Building a superpotential for the Lennard-Jones (10,6) potential, one function at a time

In the continuum in three dimensions, H = −∇² + V(r) (ħ = 1, mass ½), with V(r) = 150(3/(2r¹⁰) − 5/(2r⁶)). Bound the lowest level E with ℓ = 0 and with ℓ = 1 by factorizing H. Errors are relative to the binding energy.

Bounds are rounded outwards (lower ones down, upper ones up). Errors come from the printed numbers, unless stated otherwise.

For ℓ = 0 and any φ(r), let A = d/dr − 1/r + φ. On reduced radial functions H = A†A + L, where L = V + φ′ + 2φ/r − φ², so E ≥ inf L (Barta), as A†A ≥ 0. If the solution of Au = 0 has a finite norm and energy, it gives the upper bound ⟨L⟩. Maximizing inf L is a convex problem. Of 30 candidate terms, each step adds the one that does best and can be rounded and proved in interval arithmetic, with near ties going to the shorter formula. A few of the others, picked by rank, are compared with it, using unrounded and uncertified optima. The tables give each step's bounds, L at a few radii, and the time to round and prove the lower bound. Errors are measured from the middle of the node count's interval.

1. Alone, r e^(−4r²) leaves an error of 57%. Using e^(−5r) instead would make it 1.1 times as large, and using 1/r⁵ instead would make it 1.1 times as large. With φ = −137r e^(−4r²), L = 225/r¹⁰ − 375/r⁶ − 411e^(−4r²) + 1096r²e^(−4r²) − 18769r²e^(−8r²) ≥ −143.8, tightest at r ≈ 1.0.
2. Adding r e^(−0.5r) removes 96% of the error. That gain would be about as large with r/√(0.25 + r²), 99% with e^(−0.2r) and 59% with 1/r⁵. With φ = −480r e^(−4r²) + 34r e^(−0.5r)/3, L = 225/r¹⁰ − 375/r⁶ + 34e^(−0.5r) − 17r e^(−0.5r)/3 − 1156r²e^(−r)/9 − 1440e^(−4r²) + 3840r²e^(−4r²) + 10880r²e^(−r(0.5 + 4r)) − 230400r²e^(−8r²) ≥ −93.6, tightest at r ≈ 0.95 and 1.2.
3. Adding 1/r⁵ removes 22% of the error. That gain would be 7.3% as large with r/(4 + r²), 5.5% with a constant and 2.4% with 1/r³. With φ = −291r e^(−4r²) + 13.3r e^(−0.5r) − 4.6/r⁵, L = 203.84/r¹⁰ − 361.2/r⁶ + 122.36e^(−0.5r)/r⁴ + 39.9e^(−0.5r) − 6.65r e^(−0.5r) − 176.89r²e^(−r) − 2677.2e^(−4r²)/r⁴ − 873e^(−4r²) + 2328r²e^(−4r²) + 7740.6r²e^(−r(0.5 + 4r)) − 84681r²e^(−8r²) ≥ −93.1, tightest at r ≈ 0.98 and 1.2.
4. Adding e^(−2r) removes 99% of the error. That gain would be 98% as large with 1/r. With φ = 7r e^(−4r²) + 12.65r e^(−0.5r) − 14.894/r⁵ + 36.624e^(−2r), φ′ = (7 − 56r²)e^(−4r²) + 6.325(2 − r)e^(−0.5r) + 74.47/r⁶ − 73.248e^(−2r) and L ≥ −91.345, tightest at r ≈ 0.97 and 1.2.
5. Adding r e^(−0.25r²) removes 98% of the error. That gain would be 98% as large with r/√(25 + r²). With φ = 4.47r e^(−4r²) + 14.505r e^(−0.5r) − 14.8654/r⁵ + 37.1644e^(−2r) − 1.51526r e^(−0.25r²), φ′ = 4.47(1 − 8r²)e^(−4r²) + 7.2525(2 − r)e^(−0.5r) + 74.327/r⁶ − 74.3288e^(−2r) + 0.75763(r² − 2)e^(−0.25r²) and L ≥ −91.3328, tightest at r ≈ 1.3 and 1.5.

A validated node count gives −91.332493 < E < −91.332492.
step | lower | error | upper | error | L(0.9) | L(0.98) | L(1) | L(1.1) | L(1.2) | time
1 | −143.8 | 57% | u ∉ L² | – | −65.0 | −142.5 | −143.8 | −119.1 | −85.8 | 10 ms
2 | −93.6 | 2.5% | u ∉ L² | – | −85.0 | −93.1 | −92.5 | −92.7 | −93.3 | 30 ms
3 | −93.1 | 1.9% | u ∉ L² | – | −81.5 | −93.1 | −92.9 | −92.3 | −93.1 | 30 ms
4 | −91.345 | 0.014% | u ∉ L² | – | −91.326 | −91.344 | −91.343 | −91.340 | −91.343 | 70 ms
5 | −91.3328 | 0.00034% | u ∉ L² | – | −91.33266 | −91.33242 | −91.33254 | −91.33270 | −91.33273 | 0.1 s

Refitting without one term multiplies the final unrounded error by 64 (r e^(−4r²)), 450 (r e^(−0.5r)), 8400 (1/r⁵), 5600 (e^(−2r)) and 47 (r e^(−0.25r²)). At step 5 the dual optimum (uncertified), the lowest-energy distribution that these terms can't rule out, puts probabilities 0.1260, 0.6353, 0.2354 and 0.0033 at r ≈ 0.9099, 1.055, 1.253 and 1.513. Its ⟨r⟩ ≈ 1.08 and ⟨V⟩ ≈ −117 compare with the true 1.09 and −117.

For ℓ = 1, L = V + φ′ + 4φ/r − φ².

1. Alone, r/(25 + r²) leaves an error of 61%. Using r/√(25 + r²) instead would make it about the same, and using r e^(−0.04r²) instead would make it about the same. With φ = 63r/(25 + r²), L = 225/r¹⁰ − 375/r⁶ + 315/(25 + r²) − 4095r²/(25 + r²)² ≥ −144, tightest at r ≈ 1.0.
2. Adding r e^(−4r²) removes 54% of the error. That gain would be 69% as large with e^(−5r). With φ = 110r/(25 + r²) − 283r e^(−4r²), L = 225/r¹⁰ − 375/r⁶ + 550/(25 + r²) − 12320r²/(25 + r²)² − 1415e^(−4r²) + 2264r²e^(−4r²) + 62260r²e^(−4r²)/(25 + r²) − 80089r²e^(−8r²) ≥ −114.7, tightest at r ≈ 0.99 and 5.2.
3. Adding a constant removes 91% of the error. That gain would be about as large with e^(−0.2r). With φ = 31r/(25 + r²) − 488r e^(−4r²) + 6.8, L = 225/r¹⁰ − 375/r⁶ + 27.2/r − 46.24 + 155/(25 + r²) − 421.6r/(25 + r²) − 1023r²/(25 + r²)² − 2440e^(−4r²) + 6636.8r e^(−4r²) + 3904r²e^(−4r²) + 30256r²e^(−4r²)/(25 + r²) − 238144r²e^(−8r²) ≥ −91.8, tightest at r ≈ 0.96 and 1.2.

A validated node count gives −89.59 < E < −89.58.
step | lower | error | upper | error | L(0.9) | L(0.98) | L(1) | L(1.1) | L(1.2) | time
1 | −144 | 61% | ∞ | – | −53.1 | −141.7 | −143.9 | −120.1 | −85.8 | 10 ms
2 | −114.7 | 28% | ∞ | – | −60.6 | −114.0 | −114.5 | −98.5 | −78.5 | 20 ms
3 | −91.8 | 2.5% | ∞ | – | −82.8 | −91.5 | −91.0 | −91.2 | −91.3 | 30 ms

At step 3 the dual optimum (uncertified), the lowest-energy distribution that these terms can't rule out, puts probabilities 0.3892, 0.6094 and 0.0014 at r ≈ 0.958, 1.16 and 5.68. Its ⟨r⟩ ≈ 1.09 and ⟨V⟩ ≈ −117 compare with the true 1.09 and −116.